Frustrated array of π junctions on the kagome bilayer: moment bootstrap

On the infinite kagome bilayer (one layer directly above the other), each site has a phase θ and an integer charge n = −i∂/∂θ. A site has 4 in-plane bonds and 1 interlayer bond. With θ_ij = θ_i − θ_j,
H = ½ Σ n_i² + (2/3) Σ_in-plane cos θ_ij + (1/3) Σ_interlayer cos θ_ij.
Bound the ground-state energy per site, e.

Bounds and proved ranges are rounded outwards (lower ends down, upper ends up). Gaps come from the rounded bounds.

A first lower bound is an uncertainty relation. Let C + iS = −(2/3) Σ_in-plane exp i(θ − θ_j) − (1/3) exp i(θ − θ_interlayer) around a site, so that C² + S² ≤ 9. For A = n − i(1/3)S, A†A ≥ 0 reads n² ≥ (1/3)C − (1/9)S². A site's energy is at least ½n² − ½C ≥ (1/18)C² − (1/3)C − 1/2, so e ≥ −1.

Trial states give the upper bounds −0.256 from a mean-field product with |⟨exp iθ⟩| = 0.78; −0.268 from a product of clusters of 3 sites.

The bootstrap works with the moments of a large periodic lattice's ground state, which stays a ground state when averaged over the space group, complex conjugation, the global phase and (θ, n) → (−θ, −n). Let 1 be a neighbour of site 0 across an in-plane bond and 2 be a neighbour across an interlayer bond, with a prime for another such neighbour, and average over the choices. Products are Weyl-ordered. Then
e = ½⟨n²⟩ + (4/3)⟨cos(θ₀ − θ₁)⟩ + (1/6)⟨cos(θ₀ − θ₂)⟩.
Minimizing this under constraints that the ground state obeys gives a lower bound. For any operators O, the matrix ⟨O†O′⟩ is positive (positivity), and ⟨[H, O]⟩ = 0 (stationarity). As no O can lower the energy, the matrix G(O, O′) = ½⟨O†[H, O′] + O′†[H, O]⟩ is positive too (stability). For example,
⟨[H, n₀ exp i(θ₀ − θ₁)]⟩ = 1/3 + ⟨cos(θ₁ − θ₁′)⟩ + (1/6)⟨cos(θ₁ − θ₂)⟩ − ⟨n₀n₁ cos(θ₀ − θ₁)⟩ + ⟨n₀² cos(θ₀ − θ₁)⟩ − (1/3)⟨cos(2θ₀ − 2θ₁)⟩ − ⟨cos(2θ₀ − θ₁ − θ₁′)⟩ − (1/6)⟨cos(2θ₀ − θ₁ − θ₂)⟩ = 0
⟨[H, n₀ exp i(θ₀ − θ₂)]⟩ = 1/6 + (4/3)⟨cos(θ₁ − θ₂)⟩ − ⟨n₀n₂ cos(θ₀ − θ₂)⟩ + ⟨n₀² cos(θ₀ − θ₂)⟩ − (1/6)⟨cos(2θ₀ − 2θ₂)⟩ − (4/3)⟨cos(2θ₀ − θ₁ − θ₂)⟩ = 0
G(n, n) = −(4/3)⟨cos(θ₀ − θ₁)⟩ − (1/6)⟨cos(θ₀ − θ₂)⟩
G(exp(iθ), exp(iθ)) = 1/2
G(n exp(iθ), n exp(iθ)) = 1/8 + (3/2)⟨n²⟩ − (4/3)⟨cos(θ₀ − θ₁)⟩ − (1/6)⟨cos(θ₀ − θ₂)⟩
G(exp(iθ), n exp(iθ)) = 1/4 + ⟨n²⟩

The first rung is positivity for the operators 1, n₀, and n_j and exp ±iθ_0j for the 5 neighbours j of site 0. Later rungs add stationarity and stability, which grow with the moments in use, and these groups of operators (not counting any that the first rung has):
phases (18 operators): exp iθ within two steps
far (48 operators): n and exp iθ_ij on bonds with an end within one step
two-step (44 operators): exp iθ_ik for two-step paths ijk that contain site 0
doubles (70 operators): exp 2iθ_ij on bonds at site 0, and exp ±i(θ_ji + θ_jk) for paths ijk that contain site 0
kicks (32 operators): exp iθ_i times 1, n_i, n_j or exp iθ_ij on the same bonds
currents (20 operators): n_i exp ±iθ_ij there
Each dual certificate is checked in interval arithmetic. Its residual is controlled by a priori bounds from ⟨n²⟩ ≤ 3.1, which holds because e is at most the energy of n = 0.

Each row keeps the earlier constraints. Where there was a choice, the first column shows the gap that each candidate would leave, and the best was taken. Gaps to −0.268 are relative to the best trial state's gain over the state n = 0, which is 0.268.
gap if added | added | moments | largest matrix | e ≥ | gap | seconds (other candidates excluded)
– | first rung | 17 | 17 | −0.476 | 78% | 0.02
phases 78%, far 73%, two-step 56%, doubles 49%, kicks 45%, currents 46%, stationarity 78%, stability 78% | kicks | 55 | 32 | −0.389 | 45% | 0.03
phases 44%, far 41%, two-step 41%, doubles 41%, currents 45%, stationarity 44%, stability 45% | doubles | 308 | 87 | −0.377 | 41% | 0.3
phases 39%, far 39%, two-step 37%, currents 34%, stationarity 39%, stability 40% | currents | 325 | 107 | −0.359 | 34% | 0.4
phases 33%, far 30%, two-step 29%, stationarity 33%, stability 33% | two-step | 599 | 151 | −0.345 | 29% | 1
phases 29%, far 28%, stationarity 28%, stability 28% | far | 861 | 195 | −0.343 | 28% | 3
phases 28%, stationarity 27%, stability 27% | stationarity | 861 | 195 | −0.340 | 27% | 2
phases 27%, stability 26% | stability | 1573 | 195 | −0.338 | 26% | 11
– | phases | 1600 | 195 | −0.338 | 26% | 10
The last rung has 108 stationarity equations. Its gap is 31% without currents, 29% without doubles, 28% without two-step, 28% without far, 27% without stationarity, 27% without stability and still 26% without phases or without kicks.

Some optimal moments of the first and last rungs follow. They are uncertified, and quantities at an optimum use their unrounded values. Extremizing a moment on the last rung, with the energy held below the best trial state's, proves a range for it. A dash marks a first-rung moment that isn't in e, or a range that wasn't calculated.
moment | first rung | last rung | proved range
⟨n²⟩ | 0.27 | 0.39 | 0.21 to 0.61
⟨cos(θ₀ − θ₁)⟩ | −0.38 | −0.33 | −0.35 to −0.23
⟨cos(θ₀ − θ₂)⟩ | −0.63 | −0.59 | −0.68 to −0.02
⟨n₀n₁⟩ | – | −0.062 | –
⟨cos(2θ₀ − 2θ₁)⟩ | – | −0.070 | –
At the last optimum, G(exp(iθ), n exp(iθ))² ≤ G(exp(iθ), exp(iθ)) G(n exp(iθ), n exp(iθ)) reads 0.640² ≤ 0.500 × 1.24. In all, −0.338 ≤ e ≤ −0.268. Fitted to the last rung's moments, the operator A ≈ n₀ + 0.4i Σ_in-plane sin θ_0j + 0.4i Σ_interlayer sin θ_0j + 0.034i Σ_in-plane sin 2θ_0j + 0.066i Σ_interlayer sin 2θ_0j has ⟨A†A⟩ = 0.011 before rounding, against 0.39 for its first term alone, so its square is a nearly tight constraint.

With kicks, doubles, currents, two-step and far added, at other Josephson couplings:
factor | e ≥ | trial state's e | ⟨n²⟩
1/4 | −0.029 | −0.011 | 0.003 to 0.18
1/2 | −0.109 | −0.052 | 0.01 to 0.46
2 | −0.918 | −0.832 | 0.30 to 1.10
4 | −2.221 | −2.124 | 0.58 to 1.58